A band-filling lower bound for the Hubbard model on the face-centred cubic lattice at n = 6/5

Spin-½ electrons move on an infinite three-dimensional lattice. The bond vectors, in the lattice basis, are (1,0,0), (0,1,0), (0,0,1), (1,0,−1), (1,−1,0), (0,1,−1). Each site has twelve bonds.

  H = −Σ_bonds t T_ij + Σ_sites U d_i,

with T_ij = Σ_σ (c†_iσ c_jσ + h.c.), n_i = n_i↑ + n_i↓ and d_i = n_i↑ n_i↓. Here t = 1 and U = 3. There are n = 6/5 electrons per site, and e is the ground-state energy per site. How well does Pauli's principle for the Hubbard operators bound e?

Bounds are rounded outwards (lower ones down, upper ones up). Gaps and percentages come from the printed numbers.

All sites are equivalent, so a ground state averaged over lattice symmetries and spin rotations has ⟨n_iσ⟩ = 3/5. Split c_σ into ξ_σ = c_σ(1 − n_−σ) and η_σ = c_σ n_−σ. Their mean anticommutators are 2/5 and 3/5, with no cross term. On a site Σ_σ η†η = 2d and ξ†η = 0, so for any μ and λ, H − μN is a quadratic form in (ξ, η). Each level ε of the hopping matrix gives it the block [[ε − μ, ε − λ], [ε − λ, ε − μ + 1.5]]. Since 0 ≤ A†A ≤ {A, A†} for any sum A of these operators, the matching block of occupations lies between 0 and diag(2/5, 3/5). Its least energy f is the sum of the negative eigenvalues of that diagonal matrix times the form's block. They solve E² − τE + D = 0, with τ the product's trace and D its determinant. With both spins,
  e ≥ 1.2μ + 2 avg f(ε),
where avg is the mean over the levels.

The band is ε = −2 cos k₁ − 2 cos k₂ − 2 cos k₃ − 2 cos(k₁ − k₃) − 2 cos(k₁ − k₂) − 2 cos(k₂ − k₃). Let w sum the products of t over the walks of j steps from the origin to each site. By j:
    1: 1 on (−1,0,0), (−1,0,1), (−1,1,0), (0,−1,0), (0,−1,1), (0,0,−1), (0,0,1), (0,1,−1), (0,1,0), (1,−1,0), (1,0,−1), (1,0,0). Σw² = 12.
    2: 12 on (0,0,0); 4 on 18 sites; 2 on 24 sites; 1 on 12 sites. Σw² = 540.
    3: 48 on (0,0,0); 45 on 12 sites; 24 on 6 sites; 18 on 24 sites; 12 on 12 sites; 9 on 24 sites; 6 on 8 sites; 3 on 48 sites; 1 on 12 sites. Σw² = 42240.
    4: 540 on (0,0,0); 360 on 12 sites; 288 on 6 sites; 204 on 24 sites; 148 on 12 sites; 96 on 24 sites; 72 on 8 sites; 52 on 48 sites; 36 on 6 sites; 24 on 36 sites; 16 on 24 sites; 12 on 24 sites; 6 on 24 sites; 4 on 48 sites; 1 on 12 sites. Σw² = 4038300.
    5: 4320 on (0,0,0); 3520 on 12 sites; 2640 on 6 sites; 2080 on 24 sites; 1600 on 12 sites; 1240 on 24 sites; 960 on 8 sites; 710 on 48 sites; 480 on 6 sites; 405 on 12 sites; 370 on 24 sites; 280 on 24 sites; 220 on 24 sites; 160 on 24 sites; 115 on 48 sites; 100 on 24 sites; 50 on 48 sites; 40 on 12 sites; 30 on 24 sites; 25 on 24 sites; 20 on 24 sites; 10 on 48 sites; 5 on 48 sites; 1 on 12 sites. Σw² = 423550512.
The moment M_j = avg ε^j is (−1)^j w at the start, and M_2j = Σw². These and longer walks give M_1 = 0, M_2 = 12, M_3 = −48, M_4 = 540, M_5 = −4320, M_6 = 42240, M_7 = −403200 and M_8 = 4038300.

A site's |t| add up to 12, so x = ε/12 lies in [−1, 1], and any polynomial p(x) ≤ f there gives a bound. It suffices that p ≤ 0, p ≤ τ and p² − τp + D ≥ 0, which exact root isolation confirms. The mean of x^j is M_j/12^j.
  μ = 1.7, λ = 0.8: τ = ε − 0.8, D = −0.072ε − 0.072, p = −10.113x² + 7.169x − 1.378, and 2.04 + 2(−1.378 − 10.113 × 1/12) gives e ≥ −2.4015.
  μ = 2.7, λ = 1.9: τ = ε − 1.8, D = −0.024ε − 0.0888, p = −13.159x⁴ − 20.096x³ − 9.245x² + 10.759x − 1.875, and 3.24 + 2(−1.875 − 9.245 × 1/12 − 20.096 × (−1/36) − 13.159 × 5/192) gives e ≥ −1.6198.
  μ = 3, λ = 2.2: τ = ε − 2.1, D = −0.024ε − 0.0816, p = −10.409x⁶ − 32.249x⁵ − 37.867x⁴ − 20.857x³ − 5.422x² + 11.373x − 2.145, and 3.6 + 2(−2.145 − 5.422 × 1/12 − 20.857 × (−1/36) − 37.867 × 5/192 − 32.249 × (−5/288) − 10.409 × 55/3888) gives e ≥ −1.5820.
For the last, with each entry rounded from its exact value:
ε | τ | D | roots | f | p
−12 | −14.100 | 0.206 | −14.085, −0.015 | −14.100 | −14.110
−9 | −11.100 | 0.134 | −11.088, −0.012 | −11.100 | −11.107
−6 | −8.100 | 0.062 | −8.092, −0.008 | −8.100 | −8.101
−3 | −5.100 | −0.010 | −5.102, 0.002 | −5.102 | −5.120
0 | −2.100 | −0.082 | −2.138, 0.038 | −2.138 | −2.145
3 | 0.900 | −0.154 | −0.147, 1.047 | −0.147 | −0.148
6 | 3.900 | −0.226 | −0.057, 3.957 | −0.057 | −3.958
9 | 6.900 | −0.298 | −0.043, 6.943 | −0.043 | −26.951
12 | 9.900 | −0.370 | −0.037, 9.937 | −0.037 | −97.576

Upper bounds come from trial states. Uncorrelated sites, filled at random so as to minimize just the on-site terms, have energy 0.6. A Hartree–Fock state with no appreciable local spins and about equal densities on all sites gives e ≤ −1.2745. Separate rods holding 13/24 of the bonds, in matrix-product states of bond dimension 50, give e ≤ −0.6981. A gap is the distance from a lower bound to −1.2745, relative to the energy 0.6 + 1.2745 = 1.8745 gained over the uncorrelated sites.

Higher degrees use longer walks:
highest degree allowed | μ | λ | lower bound | gap | seconds
2 | 1.7 | 0.8 | −2.4015 | 60% | 0.2
4 | 2.7 | 1.9 | −1.6198 | 18% | 0.1
6 | 3 | 2.2 | −1.5820 | 16% | 0.1
8 | 2.76 | 1.89 | −1.5590 | 15% | 0.3
12 | 2.69 | 1.8 | −1.5036 | 12% | 0.2
16 | 2.6 | 1.78 | −1.4820 | 11% | 0.4
24 | 2.63 | 1.79 | −1.4708 | 10% | 1

Bounding the two parts of H separately gives −2.3941 for the free band (at degree 24) and 0.6 for the on-site term, or −1.7941 together, a gap of 28%. The table's last row closes 62% of that. With λ = μ, so that no multiple of ξ†η = 0 is added to H − μ Σ c†c, degree 24 gives −1.8504 in place of −1.4708.

Anderson's bound instead spreads one cell of H − μN over equivalent terms of an operator h on the sites 011 012 021 101 110 111, numbered from 1, and takes its lowest level over all particle numbers. Sites are named by position, so 100 is the site at (1,0,0). The best weights, at μ = 5.22, round to
  h = −4(T_12 + T_13 + T_14 + T_15 + T_26 + T_36 + T_46 + T_56)/8 − 1.08 T_16 − 0.92(T_23 + T_45)/2 + 1.95(d_1 + d_6)/2 + 1.05(d_2 + d_3 + d_4 + d_5)/4 − 2.88(n_1 + n_6)/2 − 2.34(n_2 + n_3 + n_4 + n_5)/4.
With 0, 1, 2, … electrons the lowest levels are about 0.00, −3.38, −6.52, −7.55, −8.51, −8.56, −8.623, −8.633, −8.631, −8.49, −8.36, −8.06, −7.44. The proved minimum gives e ≥ −8.6335 + 5.22 × 1.2 = −2.3695. A separate certificate, not shown, has less rounded coefficients, and its own minimum over all particle numbers gives −2.3681.
Below, U varies, and new upper bounds are from mean-field states.
U | separate parts | degree 24 | cluster | upper bound
0.75 | −2.2441 | −2.1355 | −2.9857 | −2.0845
1.5 | −2.0941 | −1.8978 | −2.7758 | −1.8145
3 | −1.7941 | −1.4708 | −2.3681 | −1.2745
6 | −1.1941 | −0.7304 | −1.5946 | −0.2275
12 | 0.0059 | 0.5871 | −0.1682 | 1.2366
The cluster never beats the degree-24 bound here.

Result: −1.4708 ≤ e ≤ −1.2745, a gap of 10%. The lower bound comes from band filling at degree 24, by a separate certificate that is not shown.